Building the Kantorovich potential of four electrons on 7 sites of a honeycomb lattice

A finite lattice model has four electrons, at most one per site. Along two unit vectors at 60°, the sites are A (3,0), B (1,1), C (2,1), D (2,2), E (3,2), F (0,3), G (1,3):

     A
  B C
     D E
  F G

The gate-screened pair energy 120(1/r − 1/√(r² + 16)) is rounded to w = 91, 42, 33, 20, 16 at squared distances r² = 1, 3, 4, 7, 9. The mean occupations are ρ = A 0.4, B 0.5, C 0.8, D 0.8, E 0.5, F 0.4, G 0.6. A plan is a mixture of configurations (lists of occupied sites) with these means, and V is the least mean repulsion of any plan. No quantum state with these occupations has less.

The pair energies are
   B  C  D  E  F  G
A 42 91 42 33 16 20
B    91 42 20 42 33
C       91 42 33 42
D          91 42 91
E             20 42
F                91

Given any potential u on the sites, call a configuration's repulsion minus its sum of u its net energy. If c is the lowest of the 35 net energies, averaging gives V ≥ c + Σ u_i ρ_i. Start from the Fermi–Amaldi potential, 3/4 of Σ_{j≠i} w_ij ρ_j, rounded: u = A 122, B 127, C 161, D 171, E 122, F 114, G 141. The lowest is ABEG, with c = 190 − 122 − 127 − 122 − 141 = −322, so V ≥ −322 + 569.1 = 247.1.

If every lowest configuration has at most k electrons in a set S, but ρ(S) > k, raising u on S by δ gains δ(ρ(S) − k), until a fuller configuration ties. Each step scans many sets for an S with a large gain. It lists the configurations that are lowest, then one that ties with them soonest and its present net energy.
1. S = CDG has ρ = 2.2 but gets 1 from ABEG. ABDG has 2 there, at 270 − 122 − 127 − 171 − 141 = −291, so δ = 31. Now u = (122, 127, 192, 202, 122, 114, 172), c = −353, V ≥ 284.3.
2. S = CD has ρ = 1.6 but gets at most 1 from ABDG, ABEG. ACDF has 2 there, at 315 − 122 − 192 − 202 − 114 = −315, so δ = 38. Now u = (122, 127, 230, 240, 122, 114, 172), c = −391, V ≥ 307.1.
3. S = CEG has ρ = 1.9 but gets 1 from ABDG, ACDF. ACDG has 2 there, at 377 − 122 − 230 − 240 − 172 = −387, so δ = 4. Now u = (122, 127, 234, 240, 126, 114, 176), c = −395, V ≥ 310.7.
4. S = BCD has ρ = 2.1 but gets 2 from ABDG, ACDF, ACDG, CDEF. BCDG has 3 there, at 390 − 127 − 234 − 240 − 176 = −387, so δ = 8. Now u = (122, 135, 242, 248, 126, 114, 176), c = −411, V ≥ 311.5.
5. S = ABCE has ρ = 2.2 but gets 2 from ABDG, ACDF, ACDG, BCDG, CDEF. BCEG has 3 there, at 270 − 135 − 242 − 126 − 176 = −409, so δ = 2. Now u = (124, 137, 244, 248, 128, 114, 176), c = −415, V ≥ 311.9.

The lowest configurations can now be mixed into ρ, and such a plan attains the bound:
probability | configuration | repulsion | sum of u
0.3 | CDEF | 91 + 42 + 33 + 91 + 42 + 20 = 319 | 734
0.2 | ABDG | 42 + 42 + 20 + 42 + 33 + 91 = 270 | 685
0.2 | BCEG | 91 + 20 + 33 + 42 + 42 + 42 = 270 | 685
0.1 | ACDF | 91 + 42 + 16 + 91 + 33 + 42 = 315 | 730
0.1 | ACDG | 91 + 42 + 20 + 91 + 42 + 91 = 377 | 792
0.1 | BCDG | 91 + 42 + 33 + 91 + 42 + 91 = 390 | 805
Hence V = 0.3·319 + 0.2·270 + 0.2·270 + 0.1·315 + 0.1·377 + 0.1·390 = 311.9, which is 67.24 below the mean field, Σ_{i<j} w_ij ρ_i ρ_j = 379.14. Relative to that 67.24, the gap was 96% initially, 41% after step 1, 1.8% after step 3 and 0.59% after step 4.

An error in the potential leaves the bound valid, at this price:
change | a lowest configuration | change in c | change in Σ u_i ρ_i | loss
u_C + 5 | ACDF | −5 | 4 | 1
u_C − 5 | ABDG | 0 | −4 | 4
u_D + 5 | ABDG | −5 | 4 | 1
u_D − 5 | BCEG | 0 | −4 | 4
u_G + 5 | ABDG | −5 | 3 | 2
u_G − 5 | ACDF | 0 | −3 | 3
u_B + 5 | ABDG | −5 | 2.5 | 2.5
u_B − 5 | ACDF | 0 | −2.5 | 2.5